Testing nine moments of four fermion modes

The c are fermion operators, and n = c†c. Does any state have these means?
  (a) ⟨n₁⟩ = 0.5, ⟨n₂⟩ = 0.9, ⟨n₄⟩ = 0.7, ⟨n₁n₂⟩ = 0.4, ⟨n₃n₄⟩ = 0, ⟨c†₁c₂⟩ = 0.3, ⟨n₁c†₃c₄⟩ = −0.2, ⟨n₂c†₃c₄⟩ = 0.2, ⟨c†₁c†₄c₃c₂⟩ = 0.2
  (b) ⟨n₁⟩ = 0.76, ⟨n₂⟩ = 0.56, ⟨n₄⟩ = 0.12, ⟨n₁n₂⟩ = 0.26, ⟨n₃n₄⟩ = 0.04, ⟨c†₁c₂⟩ = 0.28, ⟨n₁c†₃c₄⟩ = 0.12, ⟨n₂c†₃c₄⟩ = 0.08, ⟨c†₁c†₄c₃c₂⟩ = −0.12
  (c) ⟨n₁⟩ = 0.48, ⟨n₂⟩ = 0.68, ⟨n₄⟩ = 0.32, ⟨n₁n₂⟩ = 0.16, ⟨n₃n₄⟩ = 0, ⟨c†₁c₂⟩ = 0.08, ⟨n₁c†₃c₄⟩ = −0.16, ⟨n₂c†₃c₄⟩ = 0.24, ⟨c†₁c†₄c₃c₂⟩ = −0.24
  (d) ⟨n₁⟩ = 0.64, ⟨n₂⟩ = 0.66, ⟨n₄⟩ = 0.04, ⟨n₁n₂⟩ = 0.32, ⟨n₃n₄⟩ = 0.02, ⟨c†₁c₂⟩ = 0.32, ⟨n₁c†₃c₄⟩ = −0.1, ⟨n₂c†₃c₄⟩ = 0.08, ⟨c†₁c†₄c₃c₂⟩ = 0

(a) For A = x₁·n₁ + x₂·c†₁c₂ + x₃·n₂ + x₄·c†₃c₄ with real x, every state has ⟨A†A⟩ = xᵀMx ≥ 0 (the G condition). Here Mᵢⱼ is the real part of ⟨Oᵢ†Oⱼ⟩, for the operators O in A. The given means are real, so the adjoint of each operator has the same mean:
  M₁₁ = ⟨n₁⟩; M₁₂ = ⟨c†₁c₂⟩; M₁₃ = ⟨n₁n₂⟩; M₁₄ = ⟨n₁c†₃c₄⟩
  M₂₂ = ⟨n₂⟩ − ⟨n₁n₂⟩; M₂₃ = 0; M₂₄ = ⟨c†₁c†₄c₃c₂⟩
  M₃₃ = ⟨n₂⟩; M₃₄ = ⟨n₂c†₃c₄⟩
  M₄₄ = ⟨n₄⟩ − ⟨n₃n₄⟩
With the given numbers, M = [[0.5, 0.3, 0.4, −0.2], [0.3, 0.5, 0, 0.2], [0.4, 0, 0.9, 0.2], [−0.2, 0.2, 0.2, 0.7]]. No principal 2 × 2 minor is negative. Completing squares,
  10xᵀMx = (1/5)(3x₁ + 5x₂ + 2x₄)² + (1/5)(4x₁ + 5x₃ − 4x₄)² + 3(2x₃ + x₄)² − 8x₃².

The squared forms are independent, so a negative coefficient makes xᵀMx negative for some x, and no state has these means. For example, A = 2n₁ − n₂ − c†₁c₂ + c†₃c₄ demands 4⟨n₁⟩ + 2⟨n₂⟩ + ⟨n₄⟩ − 4⟨c†₁c₂⟩ − 5⟨n₁n₂⟩ − ⟨n₃n₄⟩ + 4⟨n₁c†₃c₄⟩ − 2⟨n₂c†₃c₄⟩ − 2⟨c†₁c†₄c₃c₂⟩ ≥ 0, but 4·0.5 + 2·0.9 + 0.7 − 4·0.3 − 5·0.4 + 4·(−0.2) − 2·0.2 − 2·0.2 = −0.3.

(b) With the given numbers, M = [[0.76, 0.28, 0.26, 0.12], [0.28, 0.3, 0, −0.12], [0.26, 0, 0.56, 0.08], [0.12, −0.12, 0.08, 0.08]]. Completing squares,
  50xᵀMx = (1/15)(14x₁ + 15x₂ − 6x₄)² + (1/10)(29x₁ + 10x₃ + 4x₄)² + (2/9)(−8x₁ + 9x₃)² − (1321/18)x₁².

No state has these means: A = n₁ − c†₁c₂ − 2c†₃c₄ demands ⟨n₁⟩ + ⟨n₂⟩ + 4⟨n₄⟩ − 2⟨c†₁c₂⟩ − ⟨n₁n₂⟩ − 4⟨n₃n₄⟩ − 4⟨n₁c†₃c₄⟩ + 4⟨c†₁c†₄c₃c₂⟩ ≥ 0, but 0.76 + 0.56 + 4·0.12 − 2·0.28 − 0.26 − 4·0.04 − 4·0.12 + 4·(−0.12) = −0.14.

(c) With the given numbers, M = [[0.48, 0.08, 0.16, −0.16], [0.08, 0.52, 0, −0.24], [0.16, 0, 0.68, 0.24], [−0.16, −0.24, 0.24, 0.32]]. Completing squares,
  25xᵀMx = (1/13)(2x₁ + 13x₂ − 6x₄)² + (1/17)(4x₁ + 17x₃ + 6x₄)² + (16/9503)(−62x₁ + 43x₄)² + (184/43)x₁².

No square has a negative coefficient, which proves nothing by itself. But the means are those of 2|1100⟩ + 2|1010⟩ − 2|1001⟩ + 3|0110⟩ + 2|0101⟩ (created in the order of the modes), of squared norm 25.

(d) With the given numbers, M = [[0.64, 0.32, 0.32, −0.1], [0.32, 0.34, 0, 0], [0.32, 0, 0.66, 0.08], [−0.1, 0, 0.08, 0.02]]. Completing squares,
  50xᵀMx = (1/17)(16x₁ + 17x₂)² + (−5x₁ + 4x₃ + x₄)² + (1/17)(36x₁ + 17x₃)² − (1433/17)x₁².

No state has these means: A = n₁ − n₂ − c†₁c₂ + 2c†₃c₄ demands ⟨n₁⟩ + 2⟨n₂⟩ + 4⟨n₄⟩ − 2⟨c†₁c₂⟩ − 3⟨n₁n₂⟩ − 4⟨n₃n₄⟩ + 4⟨n₁c†₃c₄⟩ − 4⟨n₂c†₃c₄⟩ − 4⟨c†₁c†₄c₃c₂⟩ ≥ 0, but 0.64 + 2·0.66 + 4·0.04 − 2·0.32 − 3·0.32 − 4·0.02 + 4·(−0.1) − 4·0.08 = −0.28.